Casimir inequalities for a spin-(1, ½, 1, ½) Heisenberg strip with four sites, one triangle and one pendant spin per cell

Each cell n ∈ ℤ has spins aₙ, bₙ, cₙ and dₙ of lengths 1, ½, 1 and ½ (ħ = 1), and

H = Σₙ [aₙ·bₙ + bₙ·cₙ + 2 (aₙ·cₙ + bₙ·dₙ + cₙ·aₙ₊₁)].

Bound the ground-state energy per cell, e, in exact rationals by adding angular momenta.

Bounds and percentage ranges are rounded outwards (lower ends down, upper ends up). The gap and percentages come from the printed bounds.

Averaged over n, let x = ⟨aₙ·bₙ + bₙ·cₙ⟩/2, y = ⟨aₙ·cₙ⟩, z = ⟨bₙ·dₙ⟩ and u = ⟨cₙ·aₙ₊₁⟩, so that e = 2x + 2y + 2z + 2u. A block here is two groups of spins, with one coupling inside each and one between them. The pairs in a group of total length A add up to [A(A + 1) − Σs(s + 1)]/2, and groups of lengths A ≥ B have a scalar product in [−B(A + 1), AB]. A block's lowest level, averaged over its images under the lattice's symmetries, is a linear inequality on the means, and a linear program combines these.

Single bonds give x ≥ −1, y ≥ −2, z ≥ −3/4 and u ≥ −2, so e ≥ −2 − 4 − 3/2 − 4 = −23/2 = −11.5.

Blocks of three spins:
- (a₁ + b₁ + c₁)² ≥ 3/4 (spin ½ or more) puts its three pairs' sum at or above (3/4 − 2×2 − 3/4)/2, so 2x + y ≥ −2 (the last optimum had −4).
- c₁·(a₁ + a₂) ≥ −1×(2 + 1), so y + u ≥ −3 (was −4).
Then e = (2x + y) + (y + u) + 2z + u ≥ −2 − 3 − 3/2 − 2 = −17/2 = −8.5. An optimal point is x = −1/2, y = −1, z = −3/4, u = −2. Such blocks of four, five or six gain nothing in x, y, z and u alone.

Bring in the uncoupled p = ⟨bₙ·aₙ₊₁ + cₙ·bₙ₊₁⟩/2 and q = ⟨aₙ·aₙ₊₁ + cₙ·cₙ₊₁⟩/2, which must cancel in the end:
- With a₁ + b₁ + a₂ of length ½, 3/2 or 5/2, 5 c₁·(a₁ + b₁ + a₂) + 2 (a₁·b₁ + a₁·a₂ + b₁·a₂) is at least −5 − 4 = −9, −25/2 − 1 = −27/2 or −35/2 + 4 = −27/2, so 7x + 5y + 5u + 2p + 2q ≥ −27/2.
- With a₁ + b₁ of length ½ or 3/2, −3 a₂·(a₁ + b₁) + 2 a₁·b₁ is at least −3/2 − 2 = −7/2 or −9/2 + 1 = −7/2, so 2x − 3p − 3q ≥ −7/2.
Then e = (6/25)(7x + 5y + 5u + 2p + 2q) + (4/25)(2x − 3p − 3q) + (4/5)(y + u) + 2z ≥ −81/25 − 14/25 − 12/5 − 3/2 = −77/10 = −7.7. An optimal point is x = −1/10, y = −1, z = −3/4, u = −2, p = 1/10, q = 1.

All two-group blocks of up to six among seven consecutive spins (ordered a₁, b₁, c₁, d₁, a₂, …), with 17 unknowns, stay at −77/10. The uncoupled p and q were picked with hindsight, by trying subsets of the means in this program's certificate.

From above, take products of blocks in which two groups at full length are coupled to their least total spin. The projection theorem gives the moments, and a bond between blocks has their product. Periods of 1 and 2 cells were searched.
- Single spins, repeated every cell: point a₁, d₁ up and b₁, c₁ down. Then x = (−1/2 + 1/2)/2 = 0, y = −1, z = −1/4 and u = −1, so e ≤ −9/2 = −4.5.
- Pairs, repeated every cell: couple b₁ with d₁ to a singlet, so that ⟨b₁·d₁⟩ = −3/4; point a₁ up and c₁ down. Then x = 0, y = −1, z = −3/4 and u = −1, so e ≤ −11/2 = −5.5.
- Up to five spins, repeated every two cells: couple b₁ with d₁ to a singlet, so that ⟨b₁·d₁⟩ = −3/4; likewise b₂ with d₂; couple c₁ + c₂ (spin 2) with a₂ to total spin 1, pointing down, so that, for example, ⟨c₁·a₂⟩ = −3/2, ⟨cᶻ₁⟩ = −3/4 and ⟨aᶻ₂⟩ = 1/2; point a₁ up. Then x = 0, y = (−3/4 − 3/2)/2 = −9/8, z = −3/4 and u = (−3/2 − 3/4)/2 = −9/8, so e ≤ −6.

Numerically, locally translation-invariant density matrices on 9 spins certify e ≥ −7.295 (1 s for the best cluster tried), and a matrix-product state of bond dimension 32 certifies e ≤ −7.156 (2 s). The gap between the rational bounds −77/10 and −6 is 1.70, about 24% of |e| ≈ 7.156. By the numerical bounds, the rational lower bound's own error is 23 to 32% of that gap.

The matrix-product state has x = −0.053, y = −1.382, z = −0.741, u = −1.402, p = 0.057 and q = 0.740 (uncertified). Its excess over −77/10, which includes its own error, is the sum of each inequality's slack times its multiplier:

inequality | slack | multiplier | product
7x + 5y + 5u + 2p + 2q ≥ −27/2 | 0.803 | 6/25 | 0.193
2x − 3p − 3q ≥ −7/2 | 1.003 | 4/25 | 0.160
y + u ≥ −3 | 0.216 | 4/5 | 0.173
z ≥ −3/4 | 0.009 | 2 | 0.018

These products, from the rounded means, add up to 0.544.

With coupling J on the y, z and u bonds, e = 2x + Jy + Jz + Ju. Keep to coupled pairs. Other blocks then matter too:
- b₁·(a₁ + c₁) ≥ −½×(2 + 1), so x ≥ −3/4.
- With a₁ + c₁ of length 0, 1 or 2, 4 b₁·(a₁ + c₁) + a₁·c₁ is at least 0 − 2 = −2, −4 − 1 = −5 or −6 + 1 = −5, so 8x + y ≥ −5.
- c₁·(b₁ + a₂) ≥ −1×(3/2 + 1), so x + u ≥ −5/2.
- b₁·(a₁ + c₁ + d₁) ≥ −½×(5/2 + 1), so 2x + z ≥ −7/4.

J | optimal x, y, z, u | e ≥
0 to 2/11 | −3/4, 1, −1/4, −7/4 | −3/2 − J
2/11 to 4 | −1/2, −1, −3/4, −2 | −1 − (15/4)J